Diffusion coefficient of a generalized exclusion process with up to 3 particles a site

Each site of an infinite chain holds 0 to 3 particles. Strings of adjacent sites change at these rates:
10 ⇌ 01: 4 both ways
11 ⇌ 02: 6 forward, 3 back
12 ⇌ 03: 1/2 forward, 1 back
20 ⇌ 11: 3 forward, 6 back
21 ⇌ 12: 1 both ways
22 ⇌ 13: 1 forward, 4 back
30 ⇌ 21: 1 forward, 1/2 back
31 ⇌ 22: 4 forward, 1 back
32 ⇌ 23: 1 both ways
In equilibrium the sites are independent, and 0, 1, 2, 3 have probabilities 1/19, 2/19, 8/19, 8/19. Particles are conserved, so there is no gap: if nothing else is conserved, hydrodynamics predicts that a wave of small wave number k relaxes at the rate Dk². Bound the Green–Kubo coefficient D.

Bounds are rounded outwards (lower ones down, upper ones up). Percentages come from the printed bounds, and the one after “at least” is rounded down.

The density is 42/19, and the particle number's variance per site is χ = 250/361. By the Varadhan–Spohn formula, Dχ is the infimum of ΣPc(d + δG)². The sum is over the forward moves, of probability P, rate c and particle displacement d, and δG is the change in any weighted count G of local patterns. G = 0 gives Dχ ≤ (2/361)(4) + (4/361)(6) + (16/361)(1/2) + (8/361)(3) + (16/361) + (64/361) + (8/361) + (16/361)(4) + (64/361) = 280/361, so D ≤ 28/25.

Upper bounds. Let N count a pattern, with * for any site. Scaling one count optimally removes b²/A, where b = ΣPc·d·δG and A = ΣPc·δG². For G = N(13) − N(31), the flux Pc, in units of 1/130321, splits by (d, δG) as (1, −2): 1280, (1, −1): 13792, (1, 0): 53752, (1, 1): 31744, (1, 2): 512. The distinct gains from a pattern of up to 2 sites that contains no 0, alone or less its mirror image:
G | b | A | D ≤
N(12) | −296/6859 | 0.2420 | 1.109
N(13) | 432/6859 | 0.3986 | 1.106
N(23) | −128/6859 | 2176/6859 | 1.119
N(12) − N(21) | −592/6859 | 0.4063 | 1.094
N(13) − N(31) | 864/6859 | 0.4044 | 1.064
N(23) − N(32) | −256/6859 | 0.4076 | 1.116
Together, N(13) − N(31) and N(23) − N(32) have A = [[52704/130321,−43392/130321], [−43392/130321,53120/130321]] and b = (864/6859, −256/6859). The weights −A⁻¹b = (−0.721, −0.497) remove b·A⁻¹b, and give D ≤ 1.016.

Lower bounds. Take other reversible rates a, of either sign, on the same moves, such that forward minus backward rates in a window equal h(window less its last site) − h(window less its first). Then ΣPa·δG = 0 for every G, and Cauchy–Schwarz gives Dχ ≥ (ΣPad)²/Σ(Pa²/c).
With each rule padded to 2 sites, take a = −2 for 10→01, 4 for 11→02, 3 for 12→03, 2 for 20→11, 7 for 21→12, 2 for 22→13, 6 for 30→21, 8 for 31→22, 4 for 32→23. Then h = −2[1] + 2[2] + 6[3], where brackets test a pattern. So Dχ ≥ (748/361)²/(8758/1083), and D ≥ 0.7666.

Optimizing over all patterns, or all such rates, within a window:
sites | independent choices of a | D ≥ | D ≤ | seconds
2 | 3 | 0.7668 | 1.016 | <0.01
3 | 3 | 0.7668 | 1.0000 | 0.06
4 | 24 | 0.9797 | 0.9982 | 1
5 | 78 | 0.9856 | – | 1

So 0.9856 ≤ D ≤ 0.9982, a width of 1.3% of the upper bound. The uncorrelated estimate G = 0 is too high by at least 12%. With the same rates at other densities (a on 4 sites, G on 3):
density | bound from G = 0 | D ≥ | D ≤
330/971 | 2.065 | 2.007 | 2.021
90/77 | 1.293 | 1.101 | 1.148
798/295 | 1.164 | 1.130 | 1.133
18810/6499 | 1.090 | 1.084 | 1.085